Local energies for the Ising model in a tilted field on two triangles that share a side

The bonds ⟨ij⟩ are 1–2, 1–3, 2–3, 2–4, 3–4. With Pauli matrices, H = Σ J ZᵢZⱼ − Σ h Xᵢ − Σ b Zᵢ. Enclose the lowest eigenvalue E₀ for
  (a) J = 1; h = 1; b = 2
  (b) J = −1; h = 4; b = 3
  (c) J = 2 on 2–3 and −1 elsewhere; h = 4 on sites 1, 4 and 1 elsewhere; b = 2

Bounds are rounded outwards (lower ones down, upper ones up). Percentages come from the rounded numbers as printed.

(a) No off-diagonal element is positive, so by Perron–Frobenius some ground state is nonnegative and has every symmetry. Up to the site permutations (1 4) and (2 3), the amplitudes (with their weights) are ψ₁ on ↑↑↑↑ (1), ψ₂ on ↓↑↑↑ (2), ψ₃ on ↑↓↑↑ (2), ψ₄ on ↓↓↑↑ (4), ψ₅ on ↓↑↑↓ (1), ψ₆ on ↑↓↓↑ (1), ψ₇ on ↓↓↓↑ (2), ψ₈ on ↓↓↑↓ (2), ψ₉ on ↓↓↓↓ (1). The weight w counts the configurations that share an amplitude. H is symmetric for the squared norm Σ wψ², and ⟨H⟩ = Σ wψ(Hψ)/Σ wψ². On the amplitudes, H acts as
  (Hψ)₁ = −3ψ₁ − 2ψ₂ − 2ψ₃
  (Hψ)₂ = −ψ₁ − 3ψ₂ − 2ψ₄ − ψ₅
  (Hψ)₃ = −ψ₁ − 5ψ₃ − 2ψ₄ − ψ₆
  (Hψ)₄ = −ψ₂ − ψ₃ − ψ₄ − ψ₇ − ψ₈
  (Hψ)₅ = −2ψ₂ − 3ψ₅ − 2ψ₈
  (Hψ)₆ = −2ψ₃ − 3ψ₆ − 2ψ₇
  (Hψ)₇ = −2ψ₄ − ψ₆ + 5ψ₇ − ψ₉
  (Hψ)₈ = −2ψ₄ − ψ₅ + 3ψ₈ − ψ₉
  (Hψ)₉ = −2ψ₇ − 2ψ₈ + 13ψ₉
The row sums are −7, −7, −9, −5, −7, −7, 1, −1, 9, so E₀ ≥ −9 (Gershgorin).

For any positive ψ, the lowest level is a weighted average of the entry-by-entry ratios Hψ/ψ, as the overlap of ψ with that nonnegative ground state shows. So the least ratio is a lower bound (Barta), while ⟨H⟩ is an upper bound. ψ = (5, 3, 6, 2, 2, 4, 1, 1, 1) gives Hψ = (−33, −20, −43, −13, −14, −26, −4, −4, 9), with ratios of about −6.6, −6.67, −7.17, −6.5, −7, −6.5, −4, −4, 9. The least gives E₀ ≥ −43/6 ≥ −7.1667, and ⟨H⟩ = (−165 − 120 − 516 − 104 − 28 − 104 − 8 − 8 + 9)/(25 + 18 + 72 + 16 + 4 + 16 + 2 + 2 + 1) = −87/13 ≤ −6.6923.

ψ = (13, 8, 17, 5, 6, 10, 2, 2, 1) gives Hψ = (−89, −53, −118, −34, −38, −68, −11, −11, 5), with ratios of about −6.85, −6.625, −6.94, −6.8, −6.33, −6.8, −5.5, −5.5, 5. The least gives E₀ ≥ −118/17 ≥ −6.9412, and ⟨H⟩ = (−1157 − 848 − 4012 − 680 − 228 − 680 − 44 − 44 + 5)/(169 + 128 + 578 + 100 + 36 + 100 + 8 + 8 + 1) = −961/141 ≤ −6.8156.

Hence −6.9412 ≤ E₀ ≤ −6.8156, a gap of 6.9% of the trial energy's depth below the best unsymmetrized configuration (at −5). Numerically (uncertified) E₀ ≈ −6.8365, so the lower bound has 83% of the slack.

(b) Now
  (Hψ)₁ = −17ψ₁ − 8ψ₂ − 8ψ₃
  (Hψ)₂ = −4ψ₁ − 7ψ₂ − 8ψ₄ − 4ψ₅
  (Hψ)₃ = −4ψ₁ − 5ψ₃ − 8ψ₄ − 4ψ₆
  (Hψ)₄ = −4ψ₂ − 4ψ₃ + ψ₄ − 4ψ₇ − 4ψ₈
  (Hψ)₅ = −8ψ₂ + 3ψ₅ − 8ψ₈
  (Hψ)₆ = −8ψ₃ + 3ψ₆ − 8ψ₇
  (Hψ)₇ = −8ψ₄ − 4ψ₆ + 5ψ₇ − 4ψ₉
  (Hψ)₈ = −8ψ₄ − 4ψ₅ + 7ψ₈ − 4ψ₉
  (Hψ)₉ = −8ψ₇ − 8ψ₈ + 7ψ₉
The row sums are −33, −23, −21, −15, −13, −13, −11, −9, −9, so E₀ ≥ −33.

ψ = (5, 2, 2, 1, 1, 1, 1, 1, 1) gives Hψ = (−117, −46, −42, −23, −21, −21, −11, −9, −9), with ratios −23.4, −23, −21, −23, −21, −21, −11, −9, −9. The least gives E₀ ≥ −117/5 = −23.4, and ⟨H⟩ = (−585 − 184 − 168 − 92 − 21 − 21 − 22 − 18 − 9)/(25 + 8 + 8 + 4 + 1 + 1 + 2 + 2 + 1) = −280/13 ≤ −21.5384.

ψ = (56, 21, 18, 8, 8, 7, 4, 4, 3) gives Hψ = (−1264, −467, −406, −180, −176, −155, −84, −80, −43), with ratios of about −22.57, −22.24, −22.56, −22.5, −22, −22.14, −21, −20, −14.33. The least gives E₀ ≥ −158/7 ≥ −22.5715, and ⟨H⟩ = (−70784 − 19614 − 14616 − 5760 − 1408 − 1085 − 672 − 640 − 129)/(3136 + 882 + 648 + 256 + 64 + 49 + 32 + 32 + 9) ≤ −22.4565.

Hence −22.5715 ≤ E₀ ≤ −22.4565, a gap of 2.1% of the trial energy's depth below the best unsymmetrized configuration (at −17). Numerically E₀ ≈ −22.4672, so the lower bound has 91% of the slack.

(c) Now
  (Hψ)₁ = −10ψ₁ − 8ψ₂ − 2ψ₃
  (Hψ)₂ = −4ψ₁ − 2ψ₂ − 2ψ₄ − 4ψ₅
  (Hψ)₃ = −ψ₁ − 6ψ₃ − 8ψ₄ − ψ₆
  (Hψ)₄ = −ψ₂ − 4ψ₃ − 2ψ₄ − ψ₇ − 4ψ₈
  (Hψ)₅ = −8ψ₂ + 6ψ₅ − 2ψ₈
  (Hψ)₆ = −2ψ₃ + 6ψ₆ − 8ψ₇
  (Hψ)₇ = −2ψ₄ − 4ψ₆ + 6ψ₇ − 4ψ₉
  (Hψ)₈ = −8ψ₄ − ψ₅ + 2ψ₈ − ψ₉
  (Hψ)₉ = −8ψ₇ − 2ψ₈ + 6ψ₉
The row sums are −20, −12, −16, −12, −4, −4, −4, −8, −4, so E₀ ≥ −20.

ψ = (6, 3, 3, 2, 2, 1, 1, 2, 1) gives Hψ = (−90, −42, −41, −28, −16, −8, −6, −15, −6), with ratios of about −15, −14, −13.67, −14, −8, −8, −6, −7.5, −6. The least gives E₀ ≥ −15, and ⟨H⟩ = (−540 − 252 − 246 − 224 − 32 − 8 − 12 − 60 − 6)/(36 + 18 + 18 + 16 + 4 + 1 + 2 + 8 + 1) = −345/26 ≤ −13.2692.

ψ = (16, 7, 5, 3, 3, 1, 1, 2, 1) gives Hψ = (−226, −96, −71, −42, −42, −12, −8, −24, −6), with ratios of about −14.125, −13.71, −14.2, −14, −14, −12, −8, −12, −6. The least gives E₀ ≥ −71/5 = −14.2, and ⟨H⟩ = (−3616 − 1344 − 710 − 504 − 126 − 12 − 16 − 96 − 6)/(256 + 98 + 50 + 36 + 9 + 1 + 2 + 8 + 1) = −6430/461 ≤ −13.9479.

Hence −14.2 ≤ E₀ ≤ −13.9479, a gap of 6.4% of the trial energy's depth below the best unsymmetrized configuration (at −10). Numerically E₀ ≈ −13.9825, so the lower bound has 86% of the slack.